Raising a lower bound with T1 and T2 operators, a few at a time: 7 electrons in 6 orbitals of TiO(CO)₃⁻ with its C7–O8 bond stretched to 1.60 Å

TiO(CO)₃⁻, tetrahedral at the metal, with its C7–O8 bond stretched from 1.15 to 1.60 Å. We keep 7 electrons in 6 localized ROHF/6-31G orbitals of the doublet, and freeze the other 66. Filled in the mean field: 1 = σ(C7–O8), 2 = pz(O8), 3 = π(C7–O8). Half filled: 4 = pz(C7). Empty: 5 = π*(C7–O8), 6 = σ*(C7–O8).

Let a_p and b_p remove an up and a down electron from orbital p, and E_pq = a_p†a_q + b_p†b_q. Then H = Σ h_pq E_pq + ½ Σ (pq|rs) (E_pq E_rs − δ_qr E_ps) is defined by these rounded integrals, with h_pq = h_qp and (pq|rs) = (qp|rs) = (rs|pq). Any others are set to zero. That can drop small repulsion integrals, apart from their mean field, which we add to h. With that and the rounding, this H is only a model of the active space. Energies are in millihartree.
h11 = −3713, h22 = −3477, h33 = −3348, h44 = −2328, h55 = −2563, h66 = −3071, h13 = −11, h15 = −14, h16 = 507, h24 = 307, h35 = 431, h36 = 4, h56 = 35
(11|11) = 664, (11|22) = 546, (11|33) = 530, (11|44) = 420, (11|55) = 474, (11|66) = 632, (22|22) = 680, (22|33) = 580, (22|44) = 338, (22|55) = 381, (22|66) = 548, (33|33) = 601, (33|44) = 332, (33|55) = 407, (33|66) = 530, (44|44) = 477, (44|55) = 456, (44|66) = 435, (55|55) = 537, (55|66) = 491, (66|66) = 642
(12|12) = 38, (13|13) = 39, (14|14) = 17, (15|15) = 21, (16|16) = 193, (23|23) = 29, (24|24) = 64, (25|25) = 9, (26|26) = 25, (34|34) = 7, (35|35) = 112, (36|36) = 24, (45|45) = 22, (46|46) = 24, (56|56) = 30
(11|15) = 2, (11|16) = −47, (11|24) = −33, (11|35) = −44, (11|36) = −4, (11|56) = −5, (22|13) = 5, (22|15) = 3, (22|16) = −155, (22|24) = −121, (22|35) = −136, (22|56) = −8, (33|13) = 5, (33|16) = −128, (33|24) = −86, (33|35) = −132, (33|56) = −8, (44|13) = −4, (44|16) = 80, (44|24) = 51, (44|35) = 55, (44|36) = −3, (44|56) = 2, (55|13) = −5, (55|15) = −3, (55|16) = 66, (55|24) = 29, (55|35) = 51, (55|36) = −3, (66|15) = 3, (66|16) = −48, (66|24) = −36, (66|35) = −46, (66|36) = −2, (66|56) = −4
(12|14) = 4, (12|26) = −20, (12|46) = 20, (13|15) = 4, (13|16) = −7, (13|24) = −3, (13|35) = −5, (13|36) = −15, (13|56) = 26, (14|26) = 12, (14|46) = 15, (15|16) = −3, (15|35) = −3, (15|36) = 17, (15|56) = 15, (16|24) = 88, (16|35) = 118, (16|36) = −2, (16|56) = 7, (23|25) = −12, (23|34) = −7, (23|45) = 9, (24|35) = 70, (24|56) = 4, (25|34) = 7, (25|45) = 4, (34|45) = 7, (35|36) = −3, (35|56) = 4

E₀ is the lowest energy of this finite-basis H for 7 electrons with total spin 1/2. ⟨H⟩ is linear in the moments γ_pq = ⟨E_pq⟩ and Γ(pq|rs) = ⟨E_pq E_rs⟩ − δ_qr γ_ps, the spin-free one- and two-electron reduced density matrices (RDMs). As H is real, we can take the state to be real, with γ_pq = γ_qp and Γ(pq|rs) = Γ(rs|pq) = Γ(qp|sr). Minimizing ⟨H⟩ over all values of the moments that meet a chosen set of necessary conditions is a semidefinite program, and gives a lower bound (the variational 2-RDM method, or bootstrap).

Our operators are the excitations E_pq, the triplet excitations M_pq = √6 b_p†a_q, the singlet pairs S_pq = b_q a_p + b_p a_q, the triplet pairs T_pq = √6 a_q a_p, the hole pairs S† and T†, and c_p = √2 a_p and c†. The square roots only clear fractions. Averaging a state over all directions of its spin leaves γ and Γ unchanged, so we always do so, for trial states too. Then γ and Γ determine the averages of our operators' products, through ⟨a_p†a_q⟩ = γ_pq/2, ⟨a_p†b_r†b_s a_q⟩ = [2Γ(pq|rs) + Γ(ps|rq)]/6 and ⟨a_p†a_r†a_s a_q⟩ = [Γ(pq|rs) − Γ(ps|rq)]/6, and the same with a and b exchanged.

The N-representability conditions that we impose are:
- Sum rules, two for the number of electrons and one for the total spin: Σ γ_pp = 7, Σ_r Γ(pq|rr) = 6γ_pq and Σ Γ(pq|qp) = −12.
- The square O†O has ⟨O†O⟩ ≥ 0 for every real combination O of the operators in a chosen basis, so that their moment matrix ⟨A†B⟩ is positive semidefinite. It has a block for each type of operator, and the constant 1 counts as type E. Complete blocks give the P (S, T), Q (S†, T†) and G (E, M) conditions.

For a cubic operator O, the three-body terms cancel in the anticommutator {O†, O} = O†O + OO†, which we take as its square. So ⟨{O†, O}⟩ ≥ 0 is one more condition on the same moments (Erdahl). Cubic operators in the basis get blocks of their own, with entries ⟨{A†, B}⟩. The blocks Ec and Ma hold the products E_pq c_r (spin 1/2) and M_pq a_r (spin 3/2), and if complete they give the T2 condition. Sc and Ta hold S_pq c_r (spin 1/2) and T_pq a_r (spin 3/2), and give T1. Not all are independent, as S_pq c_r + S_qr c_p + S_rp c_q = 0. As in the T2′ condition, block Ec can also take linear operators L′ and L″, through ⟨(O + L′)†(O + L′) + (O + L″)(O + L″)†⟩ ≥ 0. We still write this as ⟨{O†, O}⟩, counting L′ and L″ among O's terms and marking them, as in c1′ and c1″.

This H is small enough to diagonalize, so we do that first. To make a trial state, we take the main kets of the exact lowest state, and optimize and round their amplitudes. This trial state, which we don't normalize, gives an upper bound. In its kets, pq creates the singlet pair a_p†b_q† + a_q†b_p†, pp creates a_p†b_p†, and a lone p creates a_p†.
ψ = 500|11 22 33 4⟩ + 97|11 22 35 4⟩ − 89|11 22 55 4⟩ − 54|11 33 44 2⟩ − 54|22 33 66 4⟩ + 40|11 22 45 3⟩ + 40|11 35 44 2⟩ − 33|16 22 35 4⟩ + 27|16 33 44 2⟩ + 19|13 22 56 4⟩ − 17|11 44 55 2⟩ − 17|16 22 33 4⟩ + 14|22 33 46 1⟩ + 14|22 55 66 4⟩ − 13|11 23 44 5⟩ − 12|11 22 66 4⟩ + 12|16 22 55 4⟩ + 11|11 33 55 2⟩ − 11|11 33 66 4⟩ − 10|12 33 44 6⟩ − 10|35 44 66 2⟩ − 7|22 33 55 4⟩ + 7|44 55 66 2⟩ − 6|11 33 55 4⟩ − 6|16 22 45 3⟩ + 4|11 22 56 4⟩ + 4|11 33 66 2⟩ + 4|15 22 33 4⟩ − 4|16 35 44 2⟩ − 4|16 44 55 2⟩ + 4|22 34 66 5⟩ + 4|22 35 46 1⟩ − 4|22 46 55 1⟩ − 3|13 22 55 4⟩ + 3|16 23 44 5⟩ + 2|13 44 56 2⟩
Its energy is U ≈ −13060.727, and its correlation energy, counted from its first ket, is 106. The orbitals hold 1.93, 1.96, 1.85, 1.03, 0.15 and 0.07 electrons, each rounded separately. By the gap we mean U minus the lower bound, and by a gain or loss a rise or fall of the lower bound. We also use E₀ to judge our progress and decide when to stop.

We start with every linear and quadratic operator in the basis. The bound is then −13072.43.

At each step we look for single operators or small groups that would rule out the current minimizer, and shortlist them, mainly by cheap estimates that use ψ. We try each candidate by solving again, and keep the one that raises the bound most per operator. Those that we show or work through are picked afterwards: the winner, and a sample that favours large gains and violations. Choices are made before rounding, and ties or very near ties are broken arbitrarily. Gains, losses and computed bounds follow from the rounded gaps, so a very small gain or loss shows as zero. Moments, matrix entries, weights and other diagnostics are each rounded from unrounded values, so they can disagree in the last digits, or show as zero when small. Numbers are computed in floating point unless they are called proved. Proved bounds are rounded outwards, and the windows between them come from the printed numbers, as do percentages. By the minimizer we mean the optimal moments, taken near their analytic centre if they aren't unique.

The dual solution is a certificate: it writes ⟨H⟩ as the bound plus nonnegative terms, such as weighted squares. A term's slack is its value in ψ, so the slacks add up to the gap and show where the bound, or ψ, falls short. In a tight certificate, an operator's square can therefore have a large weight only if the operator nearly annihilates ψ. A certificate's split into squares isn't unique, so squares that we quote in different places can come from different splits.

Step 1. The gap is 11.70. We try 24 candidates, and show 5.
Slack in each block or other part of the certificate, leaving out any that rounds to zero: E 6.9, M 1.9, S 0.5, S† 0.9, T† 1.5.
Terms with most slack, taking at most one from each block: the square of E16 − 0.75 E22 − 0.67 E33 + 3.63 + … with weight 254 has 2.9; the square of M66 + 0.96 M11 − 0.8 M16 + 0.46 M33 + … with weight 22 has 1.1.
The off-diagonal moments that lower the minimizer's energy most, relative to ψ, are Γ(24|33) = 0.21 (0.16 in ψ; coefficient −172 in ⟨H⟩, counting every term with this moment), Γ(22|24) = 0.085 (0.059 in ψ; coefficient −242 in ⟨H⟩), γ35 = 0.189 (0.195 in ψ; coefficient 862 in ⟨H⟩) and γ16 = −0.143 (−0.139 in ψ; coefficient 1014 in ⟨H⟩).
Gains from some candidates: M31a6, M51a6 and M65a6 → 0.47; S34c5, S44c2 and S55c4 → 0.22; S44c2 → 0.06; S55c3 → 0.12; T13a6 → 0.05.
A larger group can help where its members can't. So when progress is slow, we may also add many of a block's operators at once, and repeatedly drop those that the certificate needs least. Of the groups along the way that are small enough for one step (never over 14) and keep over 15% of the gain that the pruning starts with, we take the one that gains most per operator. Blocks that are hardly violated or lack fewer than four operators are left out. A dash means that the operators added gain too little to be worth pruning, or that pruning left no such group. In blocks Ec, Ma and Sc the pruning starts from only 64 of the missing operators.
block | lowest eigenvalue if complete | missing operators | gain from all | group left by pruning | its gain | per operator
Ec | −0.10 | 228 | 9.77 | E16c5, E24c3, E24c5, E35c3, E35c5, E42c3, E44c3, E44c5, E45c4, E53c3, E55c3, E61c3, c3′ | 1.43 | 0.11
Ma | −0.049 | 90 | 4.35 | M11a5, M31a6, M41a6, M51a6, M65a6 | 0.73 | 0.15
Sc | −0.13 | 90 | 5.04 | S14c6, S34c5, S44c2, S45c3, S55c3, S55c4 | 0.67 | 0.11
Ta | −0.014 | 20 | 0.37 | – | – | –
We keep M31a6, M51a6 and M65a6.

If a square averages to −v at the minimizer, forcing it up to zero should raise the bound by about kv²/2, where k is its stiffness. A new operator often gains more than that, since it allows other squares too. One extra solve gives the stiffness of every square: 1/k = gᵀ(∇²Φ)⁻¹g, where g is the gradient of that average with respect to the independent moments, and Φ = −μ Σ log det is the interior-point solver's barrier, summed over the blocks and scalar inequalities, at the central path's point with μ = gap/200.

Step 2. The gap is 11.23. We try 48 candidates, and show 11.
(a) The minimizer has Γ(66|66) = 0.043 (0.025 in ψ) and Γ(11|55) = 0.39 (0.27 in ψ). For A = M65a6 and B = M11a5,
⟨{A†, A}⟩ = 3γ66 − Γ(55|66) − 2Γ(56|65) − 3Γ(66|66) = 0.047
⟨{A†, B}⟩ = Γ(11|66) + 2Γ(16|61) = 0.108, ⟨{B†, B}⟩ = 3γ11 − 3Γ(11|11) − Γ(11|55) − 2Γ(15|51) = 0.163
So O = A − 0.6B has ⟨{O†, O}⟩ = −0.024, against 0.015 in ψ.
Adding M11a5 would give the enlarged matrix the lowest eigenvalue −0.019, whose eigenvector's square has stiffness 960, which suggests a gain of 0.17. It gains 0.25.
(b) The minimizer has Γ(22|44) = 1.89 (2.00 in ψ) and Γ(44|44) = 0.02 (0.07 in ψ). For A = S44c2,
⟨{A†, A}⟩ = 8 − 4γ22 − 8γ44 + 4Γ(22|44) + 4Γ(44|44) = −0.061
So O = A has ⟨{O†, O}⟩ = −0.061, against 0.14 in ψ.
Adding S44c2 would give eigenvalue −0.061 and stiffness 66, so we expect 0.12. It gains 0.13.
Gains from other candidates: E43c5, E45c3 and E45c5 → 0.04; M13a5 → 0.01; M22a5, M33a5 and M43a4 → 0.16; M41a6 → 0.06; S22c4, S44c2 and S55c4 → 0.33; S24c5 and S44c3 → 0.06; S24c6, S44c1 and S66c1 → 0.01; T12a6 and T14a6 → 0.06; T15a6 → 0.15.
We keep M11a5, which takes two electrons from σ(C7–O8) and π*(C7–O8) and puts one into σ(C7–O8).

Step 3. The gap is 10.98. We try 48 candidates, and show 8.
The minimizer has γ44 = 1.00 (1.03 in ψ) and Γ(44|66) = 0.098 (0.077 in ψ). For A = M41a6,
⟨{A†, A}⟩ = 3γ44 − 2Γ(11|44) + Γ(11|66) − Γ(14|41) − Γ(16|61) − 2Γ(44|66) − Γ(46|64) = −0.0041
So O = A has ⟨{O†, O}⟩ = −0.0041, against 0.012 in ψ.
Adding M41a6 would give eigenvalue −0.0041 and stiffness 530, so we expect less than 0.01. It gains 0.01.
Other candidates:
add | lowest eigenvector of the enlarged matrix | eigenvalue −v | eigenvector's square in ψ | k | kv²/2 | gain
E43c5, E45c3, E45c5 | 0.7 E45c3 − 0.6 E43c5 − 0.3 E45c5 | −0.029 | 0.032 | 84 | 0.04 | 0.06
M13a6 | 0.7 M65a6 − 0.5 M11a5 − 0.5 M31a6 − 0.1 M13a6 + … | −0.0034 | 0.0093 | 6300 | 0.04 | 0.11
M61a3 | 0.7 M31a6 − 0.5 M65a6 + 0.4 M11a5 − 0.03 M61a3 + … | −0.0041 | 0.0084 | 5400 | 0.05 | 0.12
S22c4, S44c2 | S44c2 + 0.08 S22c4 | −0.055 | 0.13 | 68 | 0.10 | 0.14
S24c3, S24c5, S44c3, S44c5 | 0.6 S44c5 − 0.5 S44c3 + 0.5 S24c5 + 0.2 S24c3 | −0.070 | 0.025 | 160 | 0.39 | 0.63
S24c3, S24c5, S44c3, S44c5, S45c2 | 0.6 S44c5 − 0.6 S44c3 − 0.4 S45c2 + 0.4 S24c5 + … | −0.10 | 0.031 | 150 | 0.75 | 0.97
S44c2 | S44c2 | −0.028 | 0.14 | 61 | 0.02 | 0.04
We keep S24c3, S24c5, S44c3, S44c5 and S45c2.

Step 4. The gap is 10.01. We try 48 candidates, and show 9.
(a) The minimizer has Γ(11|55) = 0.34 (0.27 in ψ). For A = M51a6 and B = M11a3,
⟨{A†, A}⟩ = 3γ55 − 2Γ(11|55) + Γ(11|66) − Γ(15|51) − Γ(16|61) − 2Γ(55|66) − Γ(56|65) = 0.00150
⟨{A†, B}⟩ = −Γ(13|65) − 2Γ(15|63) = 0.0127, ⟨{B†, B}⟩ = 3γ11 − 3Γ(11|11) − Γ(11|33) − 2Γ(13|31) = 0.081
So O = A − 0.16B has ⟨{O†, O}⟩ = −0.00049, against 0.0086 in ψ.
Adding M11a3 would give eigenvalue −0.0047 and stiffness 1800, so we expect 0.02. It gains 0.05.
(b) The minimizer has γ55 = 0.187 (0.154 in ψ). For A = S55c3 and B = S24c3,
⟨{A†, A}⟩ = 8 − 4γ33 − 8γ55 + 4Γ(33|55) + 4Γ(55|55) = −0.012
⟨{A†, B}⟩ = 4Γ(25|45) = −0.17, ⟨{B†, B}⟩ = 4 − 2γ22 − 2γ33 − 2γ44 + Γ(22|33) + 2Γ(22|44) + 2Γ(24|42) + Γ(33|44) = 1.83
So O = A + 0.1B has ⟨{O†, O}⟩ = −0.028, against 0.012 in ψ.
Adding S55c3 would give eigenvalue −0.036 and stiffness 110, so we expect 0.07. It gains 0.19.
(c) The minimizer has γ55 = 0.187 (0.154 in ψ) and Γ(44|44) = 0.056 (0.071 in ψ). For A = S44c5, B = S15c6, C = S24c5 and D = S24c3,
⟨{A†, A}⟩ = 8 − 8γ44 − 4γ55 + 4Γ(44|44) + 4Γ(44|55) = 0.090
⟨{A†, B}⟩ = −2Γ(14|64) = 0.020, ⟨{B†, B}⟩ = 4 − 2γ11 − 2γ55 − 2γ66 + 2Γ(11|55) + Γ(11|66) + 2Γ(15|51) + Γ(55|66) = 0.016
⟨{A†, C}⟩ = −4γ24 + 4Γ(24|44) + 2Γ(24|55) = −0.094, ⟨{B†, C}⟩ = −Γ(12|64) − Γ(14|62) = 0.021, ⟨{C†, C}⟩ = 4 − 2γ22 − 2γ44 − 2γ55 + 2Γ(22|44) + Γ(22|55) + 2Γ(24|42) + Γ(44|55) = 0.19
⟨{A†, D}⟩ = 2Γ(24|35) = −0.361, ⟨{B†, D}⟩ = 0, ⟨{C†, D}⟩ = −2γ35 + Γ(22|35) + Γ(35|44) = 0.20, ⟨{D†, D}⟩ = 4 − 2γ22 − 2γ33 − 2γ44 + Γ(22|33) + 2Γ(22|44) + 2Γ(24|42) + Γ(33|44) = 1.83
So O = A − 0.8B + 0.4C + 0.2D has ⟨{O†, O}⟩ = −0.029, against 0.023 in ψ.
Adding S15c6 would give eigenvalue −0.020 and stiffness 490, so we expect 0.10. It gains 0.18.
Gains from other candidates: E43c5, E45c3 and E45c5 → 0.12; M21a6 and M64a6 → 0.04; M33a6, M53a6 and M61a6 → 0.05; S22c5 → 0.06; S33c4, S34c5 and S45c3 → 0.05; T12a6 and T14a6 → 0.01.
We keep S55c3, which takes three electrons from π(C7–O8) and π*(C7–O8). To see why S55c3 and S24c3 go together, note that S55c3|11 33 55 2⟩ = −2 S24c3|11 22 33 4⟩. These kets have amplitudes 11 and 500 in ψ, so they cancel in S55c3 + 0.044 S24c3. Its square averages to 0.0063 in ψ, against 0.010 for S55c3 alone. The new certificate has S55c3 in the square of S55c3 − 0.29 S24c5 − 0.21 S45c2 + 0.08 S24c3 + …, with weight 7.6, and its cross terms with S55c3 supply 5.0 of the coefficient 8 of Γ(25|45) in ⟨H⟩.

Step 5. The gap is 9.82. We try 48 candidates, and show 10.
(a) The minimizer has Γ(66|66) = 0.039 (0.025 in ψ) and Γ(11|55) = 0.33 (0.27 in ψ). For A = M65a6, B = M11a5 and C = M11a3,
⟨{A†, A}⟩ = 3γ66 − Γ(55|66) − 2Γ(56|65) − 3Γ(66|66) = 0.0716
⟨{A†, B}⟩ = Γ(11|66) + 2Γ(16|61) = 0.1089, ⟨{B†, B}⟩ = 3γ11 − 3Γ(11|11) − Γ(11|55) − 2Γ(15|51) = 0.1686
⟨{A†, C}⟩ = 0, ⟨{B†, C}⟩ = −Γ(11|35) − 2Γ(13|51) = 0.0243, ⟨{C†, C}⟩ = 3γ11 − 3Γ(11|11) − Γ(11|33) − 2Γ(13|31) = 0.078
So O = A − 0.7B + 0.2C has ⟨{O†, O}⟩ = −0.0019, against 0.013 in ψ.
Adding M11a3 would give eigenvalue −0.0039 and stiffness 3200, so we expect 0.02. It gains 0.06.
(b) The minimizer has γ55 = 0.186 (0.154 in ψ) and Γ(44|44) = 0.056 (0.071 in ψ). For A = S44c5, B = S15c6, C = S24c5 and D = S24c3,
⟨{A†, A}⟩ = 8 − 8γ44 − 4γ55 + 4Γ(44|44) + 4Γ(44|55) = 0.084
⟨{A†, B}⟩ = −2Γ(14|64) = 0.020, ⟨{B†, B}⟩ = 4 − 2γ11 − 2γ55 − 2γ66 + 2Γ(11|55) + Γ(11|66) + 2Γ(15|51) + Γ(55|66) = 0.015
⟨{A†, C}⟩ = −4γ24 + 4Γ(24|44) + 2Γ(24|55) = −0.090, ⟨{B†, C}⟩ = −Γ(12|64) − Γ(14|62) = 0.020, ⟨{C†, C}⟩ = 4 − 2γ22 − 2γ44 − 2γ55 + 2Γ(22|44) + Γ(22|55) + 2Γ(24|42) + Γ(44|55) = 0.18
⟨{A†, D}⟩ = 2Γ(24|35) = −0.35, ⟨{B†, D}⟩ = 0, ⟨{C†, D}⟩ = −2γ35 + Γ(22|35) + Γ(35|44) = 0.20, ⟨{D†, D}⟩ = 4 − 2γ22 − 2γ33 − 2γ44 + Γ(22|33) + 2Γ(22|44) + 2Γ(24|42) + Γ(33|44) = 1.82
So O = A − 0.8B + 0.4C + 0.1D has ⟨{O†, O}⟩ = −0.030, against 0.015 in ψ.
Adding S15c6 would give eigenvalue −0.021 and stiffness 700, so we expect 0.15. It gains 0.21.
Gains from other candidates: E43c3, E43c5 and E45c3 → 0.15; M44a5, M53a5 and M63a6 → 0.12; S11c5, S16c5 and S66c3 → 0.31; S16c5 → 0.17; S23c4 → 0.08; S24c6, S44c1 and S66c1 → 0.12; S33c5 → 0.05; S56c1 → 0.10.
We keep S15c6, which takes three electrons from σ(C7–O8), π*(C7–O8) and σ*(C7–O8). Since S15c6 takes an electron from the nearly empty σ*(C7–O8), and its adjoint puts an electron into the nearly full σ(C7–O8), both nearly annihilate ψ, and its square averages to only 0.017 there. The new certificate has S15c6 in the square of S24c5 + 0.96 S44c5 − 0.96 S15c6 − 0.92 S44c3 + …, with weight 4.4, and its cross terms with S15c6 supply 16 of the coefficient 30 of Γ(14|64) in ⟨H⟩.

Step 6. The gap is 9.61. We try 48 candidates, and show 8.
The minimizer has Γ(11|44) = 1.95 (1.99 in ψ) and γ66 = 0.084 (0.067 in ψ). For A = S14c6,
⟨{A†, A}⟩ = 4 − 2γ11 − 2γ44 − 2γ66 + 2Γ(11|44) + Γ(11|66) + 2Γ(14|41) + Γ(44|66) = −0.011
So O = A has ⟨{O†, O}⟩ = −0.011, against 0.030 in ψ.
Adding S14c6 would give eigenvalue −0.011 and stiffness 370, so we expect 0.02. It gains 0.03.
Other candidates:
add | eigenvector | −v | in ψ | k | kv²/2 | gain
M11a3 | 0.6 M65a6 − 0.6 M51a6 − 0.4 M11a5 + 0.3 M11a3 + … | −0.0061 | 0.0093 | 2200 | 0.04 | 0.08
M61a5 | 0.7 M51a6 − 0.6 M65a6 + 0.3 M11a5 + 0.08 M61a5 + … | −0.0021 | 0.012 | 1600 | <0.01 | 0.02
S16c5 | 0.9 S55c3 − 0.3 S24c5 + 0.2 S15c6 − 0.1 S16c5 + … | −0.0012 | 0.0093 | 1500 | <0.01 | 0.01
S22c3 | 0.6 S44c3 + 0.6 S45c2 − 0.4 S55c3 − 0.04 S22c3 + … | −0.010 | 0.029 | 1200 | 0.06 | 0.14
S34c2 | 0.6 S44c3 + 0.5 S44c5 + 0.5 S45c2 + 0.1 S34c2 + … | −0.011 | 0.024 | 290 | 0.02 | 0.08
S34c5, S45c3, S55c4 | 0.8 S34c5 − 0.6 S45c3 − 0.2 S55c4 | −0.055 | 0.041 | 94 | 0.14 | 0.20
S34c6, S45c1, S45c6 | 0.8 S34c6 − 0.6 S45c1 + 0.3 S45c6 | −0.022 | 0.050 | 330 | 0.08 | 0.09
We keep S22c3, which takes three electrons from pz(O8) and π(C7–O8). The new certificate has S22c3 in the square of S44c3 + 0.9 S45c2 − 0.76 S24c5 − 0.06 S22c3 + …, with weight 5.9.

With 12 operators added, the bound is −13070.20 and the gap is 9.47. We stop here, after trying two more steps and undoing them, because they gain little per operator. The first one's best candidate, S23c4, would gain only 0.12. Adding many operators at once and pruning them gives no better small group.

To judge what completing one block would gain, we can add up kv²/2 over the negative eigenvectors that it would have at the last minimizer:
block | lowest eigenvalue | Σ kv²/2 | gain
Ec | −0.10 | 11 | 7.55
Ma | −0.036 | 1.7 | 2.62
Sc | −0.11 | 1.6 | 2.92
Ta | −0.0011 | <0.01 | 0.00
Completing every cubic block would leave a gap of 1.888.

To see which of the first 5 choices still matter, we take each out of the final basis in turn:
operators | gain when added | loss if removed now
M31a6, M51a6, M65a6 | 0.47 | 0.45
M11a5 | 0.25 | 0.25
S24c3, S24c5, S44c3, S44c5, S45c2 | 0.97 | 1.51
S55c3 | 0.19 | 0.22
S15c6 | 0.21 | 0.22

Call an orbital full if it holds over 1.5 electrons in ψ, empty if under 0.5, and otherwise half-full. This is what the bound loses when a whole class of operators is taken out of the basis, leaving aside the constant and any linear operators:
block | takes electrons from | puts them into | operators | loss
Ma | empty, full | full | 2 | 0.38
Ma | empty, full | empty | 1 | 0.05
Ma | empty, empty | empty | 1 | 0.28
Sc | empty, empty, full | – | 2 | 0.43
Sc | full, full, full | – | 1 | 0.14
Sc | full, full, half-full | – | 1 | 0.91
Sc | empty, full, half-full | – | 2 | 1.48
Sc | full, half-full, half-full | – | 1 | 0.89
Sc | empty, half-full, half-full | – | 1 | 0.81

The sum-of-squares certificate for the conditions that we chose, rounded to rational numbers and verified in exact arithmetic, proves E₀ ≥ −13070.20. These are some of its main squares:
weight | operator | slack
362 | E16 − 0.48 E22 − 0.43 E33 + 2.24 + … | 2.1
76 | E35 − 0.8 E22 − 0.78 E11 + 4.23 + … | 1.2
54 | M16 + 0.2 M35 − 0.19 M66 − 0.14 M61 + … | 0.7
16 | M65a6 − 0.9 M31a6 − 0.54 M11a5 + 0.3 M51a6 | 0.3
8.7 | S44c5 + 0.57 S24c5 − 0.46 S15c6 − 0.36 S44c3 + … | 0.1
5.7 | S44c3 + 0.79 S45c2 − 0.61 S24c5 + 0.43 S15c6 + … | 0.3
Note that M16|22 33 66 4⟩ = −M61|11 22 33 4⟩. These kets have amplitudes −54 and 500 in ψ, so they cancel in M16 − 0.11 M61. Its square averages to 0.015 in ψ, against 0.080 for M16 alone.
Since M31a6 takes an electron from the nearly empty σ*(C7–O8), and its adjoint puts an electron into the nearly full σ(C7–O8), both nearly annihilate ψ, and its square averages to only 0.0080 there.

With the trial state, we have proved −13070.20 ≤ E₀ ≤ −13060.72, a window of 9.48, or 8.9% of ψ's correlation energy. Our earlier diagonalization gave E₀ ≈ −13060.96, so the lower bound is off by 9.24 and the upper by 0.24.